A ring of 16 squares around 1/2 of a flux quantum

A B C D · ·
E ○ ○ F G H
I J ○ ○ K ·
L M N O P ·

A flux f = 1/2 threads the hole ○, and the lettered unit squares are field-free, with Neumann walls. Bound the lowest eigenvalue λ₁ of the continuum magnetic Laplacian.

Bounds, including those on the difference between two levels, are rounded outwards (lower ones down, upper ones up). Gaps and that difference come from the printed bounds.

For an upper bound, let ψ have constant modulus, and let its phase change only across the strips from the hole to the outside: B, C, E, K, N and O of length 1; DF, IJ and JM of length 2; FGH of length 3. They cross at right angles in F and J, and add like resistors, to Σ1/length = 47/6, so λ₁ ≤ π²/(16×47/6) ≤ 0.0788.

From below, split ψ into its means on the squares and a remainder, which costs at least π². That gives 1/λ₁ ≤ 1/a + 1/π², where a is the lowest level of the squares' graph Laplacian, with the phase π on MN. Less 0.0434, that matrix has these Gaussian pivots:

square | neighbours | diagonal | pivot
A | B E | 1.9566 | 1.957
B | A C | 1.9566 | 1.446
C | B D | 1.9566 | 1.265
D | C F | 1.9566 | 1.166
E | A I | 1.9566 | 1.099
F | D G | 1.9566 | 1.047
G | F H K | 2.9566 | 2.001
H | G | 0.9566 | 0.457
I | E J L | 2.9566 | 1.956
J | I M | 1.9566 | 1.445
K | G P | 1.9566 | 0.877
L | I M | 1.9566 | 1.238
M | J L N | 2.9566 | 0.749
N | M O | 1.9566 | 0.621
O | N P | 1.9566 | 0.347
P | K O | 1.9566 | 0.00065

All 16 are positive, so a > 0.0434 and λ₁ ≥ 0.0432. On Crouzeix–Raviart triangles of diameter h:

h | edges | Liu's bound | linear Ritz | gap/Ritz | time
1 | 111 | 0.0501 | 0.0636 | 21% | 9 ms
1/2 | 414 | 0.0532 | 0.0587 | 9.4% | 20 ms
1/4 | 1596 | 0.0547 | 0.0569 | 3.9% | 40 ms
1/8 | 6264 | 0.05531 | 0.05617 | 1.5% | 0.1 s

Given Liu's bound on a higher level, Lehmann–Goerisch with quartic elements encloses two.

f | graph bound | given | λ₁ | λ₂ | strips' bound
1/16 | 0.000740 | λ₃ ≥ 0.297 | 0.0009239 to 0.0009240 | 0.1779 to 0.1780 | 3π²/24064 ≤ 0.00124
1/8 | 0.00295 | λ₃ ≥ 0.315 | 0.003692 to 0.003694 | 0.1634 to 0.1636 | 3π²/6016 ≤ 0.00493
1/4 | 0.0117 | λ₃ ≥ 0.367 | 0.01472 to 0.01473 | 0.1263 to 0.1264 | 3π²/1504 ≤ 0.0197
3/8 | 0.0262 | λ₃ ≥ 0.422 | 0.03292 to 0.03294 | 0.08985 to 0.08986 | 27π²/6016 ≤ 0.0443
7/16 | 0.0353 | λ₃ ≥ 0.445 | 0.04457 to 0.04458 | 0.07346 to 0.07347 | 147π²/24064 ≤ 0.0603
1/2 | 0.0432 | λ₃ ≥ 0.455 | 0.055722 to 0.055725 | 0.060716 to 0.060719 | 3π²/376 ≤ 0.0788

At f = 1/2 they avoid crossing by 0.00499 to 0.00500, and the lower quartic state has these probabilities, in percent and uncertified:

 3.4  1.3  0.1  0.6    ·    ·
 6.2    ○    ○  1.9  3.7  4.5
 9.6 10.7    ○    ○  6.0    ·
11.2 11.4 11.2  9.9  8.3    ·